Boundary terms in a cluster bound for the periodic Anderson model on the two-leg ladder at n = 3/2

Spin-½ electrons move on an infinite one-dimensional lattice with sites A and B in each cell. Each site i also has a second orbital, labelled i′. Each cell's bonds, with the far end's cell offset in brackets, are of two types:
  α (legs): A–A(1), B–B(1)
  β (rungs): A–B
Each site has three bonds.

  H = −Σ_bonds t T_ij + Σ_sites [U₂ d_i′ + ε′ n_i′ − v T_ii′],

with T_ij = Σ_σ (c†_iσ c_jσ + h.c.), n_i = n_i↑ + n_i↓ and d_i = n_i↑ n_i↓. Here t = 1, U₂ = 6, ε′ = −3 and v = 0.5. There are n = 3/2 electrons per site, or 3 per cell, and e is the ground-state energy per site.

Take the cluster A0 B0 A1, with sites numbered 1 to 3 in that order. Sites are named by position, so B1 is site B of cell 1. Which equalities between the means of equivalent operators raise its lower bound on e most, starting from equal weights?

Bounds are rounded outwards (lower ones down, upper ones up). Gaps and percentages come from the printed numbers.

Averaging a ground state over the lattice's symmetries keeps its energy and gives equivalent terms equal means. All sites are equivalent. So if a cluster operator h has the same total coefficient, for each type of term, as one cell of H − μ Σ (n_i + n_i′), then 2e − 3μ = ⟨h⟩, which is at least the lowest level λ of h over all sectors of particle number and Sᶻ. Each bound has its own best μ, and a cluster's means refer to a mixture of the lowest states of h with the right density. The cluster has the bonds α 13, β 12. Equal weights give
  h = −(1/3)(T_11′ + T_22′ + T_33′) − 2 T_13 − T_12 + 4(d_1′ + d_2′ + d_3′) − 2(n_1′ + n_2′ + n_3′) − μ[(2/3)(n_1 + n_1′ + n_2 + n_2′ + n_3 + n_3′)],
and e ≥ −4.8635 at μ ≈ −2.56. The largest sector has 400 states. Some of the means that should agree are (uncertified)
  n_1′ 0.825, n_2′ 0.958, n_3′ 0.875;
  T_11′ 0.474, T_22′ 0.327, T_33′ 0.410;
  n_1 0.910, n_2 0.200, n_3 0.732.

Upper bounds come from trial states. Uncorrelated sites, filled at random so as to minimize just the on-site terms, have energy about −3.1920. A Hartree–Fock state in a doubled cell (local spins up to 0.49 per orbital, hardly any net spin) gives e ≤ −4.2062. Matrix-product states of bond dimension 16, 40 and 100 give e ≤ −4.1887, −4.2009 and −4.2052. A gap is the distance from a lower bound to −4.2062, relative to the energy −3.1920 + 4.2062 = 1.0142 gained over the uncorrelated sites.

If operators F and G are equivalent in the lattice, a multiple of F − G may be added to h, and the best one forces ⟨F⟩ = ⟨G⟩. We write S_i for the spin at i, X_ij = Σ_σ (c†_iσ c_jσ + h.c.) n_i,−σ and S_ij = ½ c†_i σ c_j + h.c. (σ being the Pauli matrices). For the five types of operator whose means disagree most, among simple ones on up to three orbitals, imposing just the most violated relation gives
  n_1 − n_2, with mean 0.710: e ≥ −4.6671;
  n_1 n_2′ − n_1′ n_2, with mean 0.708: e ≥ −4.7547;
  n_1 n_1′ − n_2 n_2′, with mean 0.552: e ≥ −4.7654;
  n_1 n_1′ n_2′ − n_1′ n_2 n_2′, with mean 0.550: e ≥ −4.7203;
  n_2′ n_3 − n_2 n_3′, with mean 0.525: e ≥ −4.7918.
Each step below makes such trials and keeps the best, reoptimizing all coefficients. An arrow is a translation, and ~ another symmetry.
step | F | G | their sites | ⟨F⟩, ⟨G⟩ before | both after | lower bound | its rise as a share of the starting gap
1 | n_1 | n_2 | A0 ~ B0 | 0.910, 0.200 | 0.597 | −4.6671 | 30%
2 | n_1 T_22′ | n_2 T_11′ | A0 B0 ~ B0 A0 | 0.303, 0.178 | 0.236 | −4.6630 | 0.6%
3 | X_22′ | X_11′ | B0 ~ A0 | 0.180, 0.141 | 0.153 | −4.6623 | 0.1%
4 | n_2′ T_12 | n_1′ T_12 | B0 A0 ~ A0 B0 | 1.029, 0.969 | 1.001 | −4.6616 | 0.1%
5 | n_1 T_1′3 | n_3 T_13′ | A0 A1 ~ A1 A0 | 0.074, 0.030 | 0.052 | −4.6611 | 0.1%
6 | n_1 T_33′ | n_3 T_11′ | A0 A1 ~ A1 A0 | 0.209, 0.172 | 0.187 | −4.6605 | 0.1%
7 | T_22′ | T_11′ | B0 ~ A0 | 0.468, 0.442 | 0.449 | −4.6601 | 0.1%
8 | X_1′2 | X_2′1 | A0 B0 ~ B0 A0 | 0.068, 0.037 | 0.052 | −4.6588 | 0.2%
9 | S_1′·S_22′ | S_2′·S_11′ | A0 B0 ~ B0 A0 | 0.044, 0.016 | 0.023 | −4.6583 | 0.1%
10 | n_1′ S_1·S_3′ | n_3′ S_1′·S_3 | A0 A1 ~ A1 A0 | −0.041, −0.060 | −0.049 | −4.6578 | 0.1%
11 | T_12′ | T_1′2 | A0 B0 ~ A0 B0 | 0.153, 0.120 | 0.143 | −4.6574 | 0.1%
12 | S_2′·S_12 | S_1′·S_12 | B0 A0 ~ A0 B0 | −0.055, −0.083 | −0.070 | −4.6566 | 0.1%

Steps 2, 3, 4, 5, 6, 8, 9, 10, 11 and 12 bring in operators that h did not contain. Rounded to three decimals, the final certificate, at μ = −2.439, adds to h
  1.012(n_1 − n_2) + 0.056(n_1 T_22′ − n_2 T_11′) + 0.038(X_22′ − X_11′) + 0.26(n_2′ T_12 − n_1′ T_12) − 0.002(n_1 T_1′3 − n_3 T_13′) + 0.054(n_1 T_33′ − n_3 T_11′) + 0.188(T_22′ − T_11′) + 0.329(X_1′2 − X_2′1) + 0.063(S_1′·S_22′ − S_2′·S_11′) + 0.163(n_1′ S_1·S_3′ − n_3′ S_1′·S_3) + 0.091(T_12′ − T_1′2) + 0.12(S_2′·S_12 − S_1′·S_12).
With 0, 1, 2, … electrons the lowest levels are about 0.00, −0.79, −1.50, −1.83, −1.996, −1.996, −1.22, −0.27, 2.69, 6.33, 10.08, 14.71, 19.51. The proved minimum gives e ≥ [−1.9962 − 2.439 × 3]/2 = −4.6566.

Optimizing the weights of H's terms imposes 8 relations and gives −4.6586. Whole families (on any orbitals, primed or not), with P_ij = c†_i↑ c†_i↓ c_j↓ c_j↑ + h.c., Y_ij = Σ_σ (c†_iσ c_jσ + h.c.)(n_i,−σ − n_j,−σ)² and R_kij = c†_k↑ c†_k↓ (c_i↓ c_j↑ + c_j↓ c_i↑) + h.c., add to that:
family | more relations | lower bound | share of that gap closed
+ n_k S_i·S_j | 18 | −4.6547 | 0.9%
+ S_k·S_ij | 18 | −4.6551 | 0.8%
+ S_i·S_j | 5 | −4.6565 | 0.5%
+ X_ij | 16 | −4.6568 | 0.4%
+ n_k T_ij | 18 | −4.6568 | 0.4%
+ d_k S_i·S_j | 18 | −4.6577 | 0.2%
+ R_kij | 18 | −4.6577 | 0.2%
+ T_ij | 3 | −4.6579 | 0.2%
+ n_i n_j | 5 | −4.6580 | 0.1%
+ Y_ij | 5 | −4.6581 | 0.1%
+ d_k T_ij | 18 | −4.6582 | 0.1%
+ n_k n_i n_j | 6 | −4.6582 | 0.1%
+ P_ij | 5 | −4.6583 | 0.1%
+ the families on up to two orbitals together | 62 | −4.6541 | 1.0%
The first eight families' largest mismatches at the optimized weights are n_1′ S_1·S_3′ −0.036 against n_3′ S_1′·S_3 −0.065; S_3′·S_13 −0.082 against S_1′·S_13 −0.125; S_1·S_3′ −0.032 against S_1′·S_3 −0.058; X_32′ 0.025 against X_23′ 0.012; n_3′ T_1′3 0.287 against n_1′ T_13′ 0.240; d_3 S_2′·S_3′ −0.026 against d_2 S_2′·S_3′ −0.030; R_322′ 0.022 against R_233′ 0.009; T_1′3 0.276 against T_13′ 0.233.
The families n_i d_j, d_i and d_i d_j, with 23 relations in all, gain next to nothing alone and have no row. The last row took 6 s from a warm start, and the twelve chosen relations reach 99% of its gain over their starting point.

The gap 0.4479 of the best bound splits among the terms of H by the difference of their uncertified means:
term | coefficient per site | mean in the bound | in the best trial state | part of the gap
d_i′ | 6 | 0.0025 | 0.0028 | 0.002
n_i′ | −3 | 0.9055 | 0.9840 | −0.236
T_ii′ | −0.5 | 0.4304 | 0.2827 | 0.074
T_ij on α bonds | −1 | 1.1692 | 0.6364 | 0.533
T_ij on β bonds | −0.5 | 1.1359 | 0.9866 | 0.075

Result: −4.6541 ≤ e ≤ −4.2062, a gap of 44%. The lower bound comes from adding the families on up to two orbitals together, by a separate certificate that is not shown.